Where the heavier nuclei go in HeH₅⁶⁺ as a piece of the triangular lattice

Sites 1–6 are fixed in the xy plane at (0,0), (1,1), (2,2), (3,1), (4,0) and (6,0), with x in units of 0.45 and y in units of 0.45√3. Arrangement I has He on 1; II has He on 2; III has He on 3; IV has He on 4; V has He on 5; VI has He on 6. The other sites hold protons. An electron in ℝ³ has H = −½Δ − Σ Zᵢ/rᵢ in atomic units, Zᵢ being the 6 charges and rᵢ its distances to them. How do I, II, III, IV, V and VI rank by the ground energy E, and by E + U with the nuclear repulsion U?

Bounds are rounded outwards (lower ones down, upper ones up). Differences and the percentage come from the printed bounds.

First, each one's point group, its repulsion, and the upper bound from an atomic orbital exp(−Zᵢrᵢ) on the best site:
I (Cs): U = 7/0.9 + 4/√2.43 + 5/1.8 + 2/√5.67 + 2/2.7 is in [14.70221, 14.70222]. Site 1 feels the potential 1/0.9 + 1/1.56 + 2/1.8 + 1/2.7 ≈ 3.23, and gives E ≤ −5.14.
II (Cs): U = 9/0.9 + 4/√2.43 + 3/1.8 + 3/√5.67 + 1/2.7 is in [15.86291, 15.86292]. Site 2 feels the potential 3/0.9 + 1/1.56 + 1/2.38 ≈ 4.39, and gives E ≤ −6.13.
III (Cs): U = 8/0.9 + 3/√2.43 + 5/1.8 + 3/√5.67 + 1/2.7 is in [15.22141, 15.22142]. Site 3 feels the potential 2/0.9 + 2/1.8 + 1/2.38 ≈ 3.75, and gives E ≤ −5.57.
IV (Cs): U = 9/0.9 + 5/√2.43 + 3/1.8 + 2/√5.67 + 1/2.7 is in [16.08445, 16.08446]. Site 4 feels the potential 3/0.9 + 2/1.56 ≈ 4.62, and gives E ≤ −6.35.
V (Cs): U = 8/0.9 + 4/√2.43 + 5/1.8 + 2/√5.67 + 1/2.7 is in [15.44295, 15.44296]. Site 5 feels the potential 2/0.9 + 1/1.56 + 2/1.8 ≈ 3.97, and gives E ≤ −5.79.
VI (Cs): U = 7/0.9 + 4/√2.43 + 3/1.8 + 4/√5.67 + 2/2.7 is in [14.43102, 14.43103]. Site 6 feels the potential 1/0.9 + 1/1.56 + 2/2.38 + 1/2.7 ≈ 2.96, and gives E ≤ −4.87.

By Lieb's monotonicity theorem, E can't fall if none of the 15 distances shrinks. No matching of equal nuclei does that for any two of I, II, III, IV, V and VI.

Write E = −k²/2. Relative to −½Δ + k²/2, each k/rᵢ has the eigenvalue 1/n on the nth shell of Sturmians (hydrogen orbitals with exponent k) about its site. Raising these to 1/(N+1) past shell N can only strengthen the attraction, and dropping them only weaken it, so finite matrices enclose E (Birman–Schwinger). The table has these enclosures, and how many of the 15 pairs they order.
N | I | II | III | IV | V | VI | by E | by E+U | time
2 | [−7.03, −4.16] | [−7.46, −4.74] | [−7.30, −4.49] | [−7.47, −4.80] | [−7.23, −4.38] | [−7.00, −3.91] | 0 | 0 | 0.2 s
4 | [−5.93, −5.48] | [−6.60, −6.05] | [−6.30, −5.78] | [−6.69, −6.26] | [−6.26, −5.83] | [−5.70, −5.25] | 6 | 5 | 0.3 s
6 | [−5.84, −5.72] | [−6.49, −6.34] | [−6.20, −6.06] | [−6.610, −6.512] | [−6.17, −6.06] | [−5.583, −5.483] | 14 | 12 | 0.5 s
8 | [−5.811, −5.767] | [−6.463, −6.406] | [−6.171, −6.120] | [−6.593, −6.552] | [−6.150, −6.104] | [−5.563, −5.521] | 14 | 14 | 1.7 s
10 | [−5.804, −5.780] | [−6.454, −6.424] | [−6.163, −6.136] | [−6.587, −6.564] | [−6.142, −6.117] | [−5.556, −5.533] | 14 | 15 | 6.5 s

N = 10 leaves open III/V in E. The ground state is invariant under its point group, and the same shells give a floor ρ under the second invariant level. So an invariant Gaussian trial function with variance σ² has Temple's E ≥ ⟨H⟩ − σ²/(ρ − ⟨H⟩).
III: 492 functions (31 s) give E ≤ ⟨H⟩ ≤ −6.152934 and σ² ≤ 0.000173; with ρ = −4.53, E(III) ≥ −6.152934 − 0.000173/1.622934 ≥ −6.15305.
V: 492 functions (30 s) give E ≤ ⟨H⟩ ≤ −6.132667 and σ² ≤ 0.000208; with ρ = −4.86, E(V) ≥ −6.132667 − 0.000208/1.272667 ≥ −6.13284.

With the best bounds above, the differences in E are II − IV in [0.110, 0.163], III − II in [0.270, 0.302], V − III in [0.02009, 0.02039], I − V in [0.328, 0.353] and VI − I in [0.224, 0.271]. So IV < II < III < V < I < VI. The widest enclosure is 3.0% of the least difference between IV and VI, 1.008. Despite a smaller U, III binds the electron better than V. The single orbitals wrongly put V below III. The differences in E + U are I − VI in [0.000, 0.048], III − I in [0.146, 0.171], V − III in [0.24162, 0.24194], II − V in [0.098, 0.129] and IV − II in [0.058, 0.112]. So VI < I < III < V < II < IV.